Inner projections for two particles on a 3-sphere, with Rydberg-dressed repulsion

Two spin-½ fermions on the surface of a 3-sphere in ℝ⁴ have H = −½(∇₁² + ∇₂²) + V, with V = 200/(1 + r⁶) along the chord r, for unit radius. E is the lowest level of symmetry ¹D°, whose states are functions of r times (x₁y₂ − x₂y₁)(z₁ − z₂) + (x₁z₂ − x₂z₁)(y₁ − y₂).

Bounds are rounded outwards (lower ones down, upper ones up). Gaps come from the printed numbers.

Write the state as f(r) times the free state with orbital momenta 1 and 2. On f, H = 11/2 + K + V, and means ⟨…⟩ have the weight r⁶(4 − r²)^(3/2) on [0, 2]. Here Krᵏ = ¼k(k + 10) rᵏ − k(k + 5) rᵏ⁻², so Kr² = −14 + 6r² and Kr³ = −24r + (39/4)r³. Its levels are 0, 6, 14, 24, … ⟨Krᵏ⟩ = 0 and ⟨r⟩ = μ = (16384/3465)/π ≈ 1.505105 give ⟨r²⟩ = 7/3, ⟨r³⟩ = (32/13)μ, ⟨r⁴⟩ = 6, ⟨r⁵⟩ = (256/39)μ, ⟨r⁶⟩ = 33/2, ⟨r⁷⟩ = (4096/221)μ, ⟨r⁸⟩ = 143/3, ⟨r⁹⟩ = (229376/4199)μ, ⟨r¹⁰⟩ = 143, ⟨r¹¹⟩ = (2097152/12597)μ and ⟨r¹²⟩ = 442.

Schwarz's inequality gives V ≥ |g⟩⟨g|/⟨g²/V⟩ for any g. Choosing g = (K − ε)f makes this weaker repulsion solvable: it lifts as many of K's levels above ε as the quadratic form G = ⟨fg⟩ + ⟨g²/V⟩ has negative directions. Try f = 1, with Kf = 0 and 1/V = (1 + r⁶)/200:
⟨(1 + r⁶)f²⟩ = ⟨1 + r⁶⟩ = 1 + 33/2 = 35/2.
So G = (7/80)ε² − ε, negative from 0 to 11.429. K's next level is 6, so this proves only E − 11/2 ≥ 6.

At ε = 9.649, two levels must be lifted:
f = 1 − 0.2617r² − 0.0456r³
g = −5.9852 + 1.0944r + 0.9549433r² − 0.0046056r³
⟨fg⟩ ≈ −0.7358
⟨g²/V⟩ ≈ 0.2325;
f = 1 − 2.75r² + 1.742r³
g = 28.851 − 41.808r + 10.03475r² + 0.175942r³
⟨fg⟩ ≈ −12.54930
⟨g²/V⟩ ≈ 12.54877.
G ≈ [[−0.5033, −0.000185], [−0.000185, −0.00053]] is negative definite, so E − 11/2 ≥ 9.649. Bazley's projection on 1, 2, 4, 8 and 16 of K's eigenfunctions gives 6.000, 9.377, 9.6673, 9.6720443 and 9.672050158.

Building f from the first n of 1, r², r³, …, with Rayleigh–Ritz in the same, encloses E − 11/2. Gaps are relative to V's shift of this level, about 9.67.
n | lower | upper | gap | time
2 | 9.37 | 11.13 | 18% | 10 ms
3 | 9.649 | 9.737 | 0.91% | 10 ms
4 | 9.6687 | 9.6742 | 0.057% | 20 ms
6 | 9.67189 | 9.67212 | 0.0024% | 30 ms
8 | 9.672039 | 9.672054 | 0.00016% | 40 ms
12 | 9.67205007 | 9.67205018 | 1.1×10⁻⁶% | 80 ms
16 | 9.6720501577 | 9.6720501589 | 1.2×10⁻⁸% | 0.15 s
So, with Bazley's lower bound, 15.172050158 ≤ E ≤ 15.1720501589.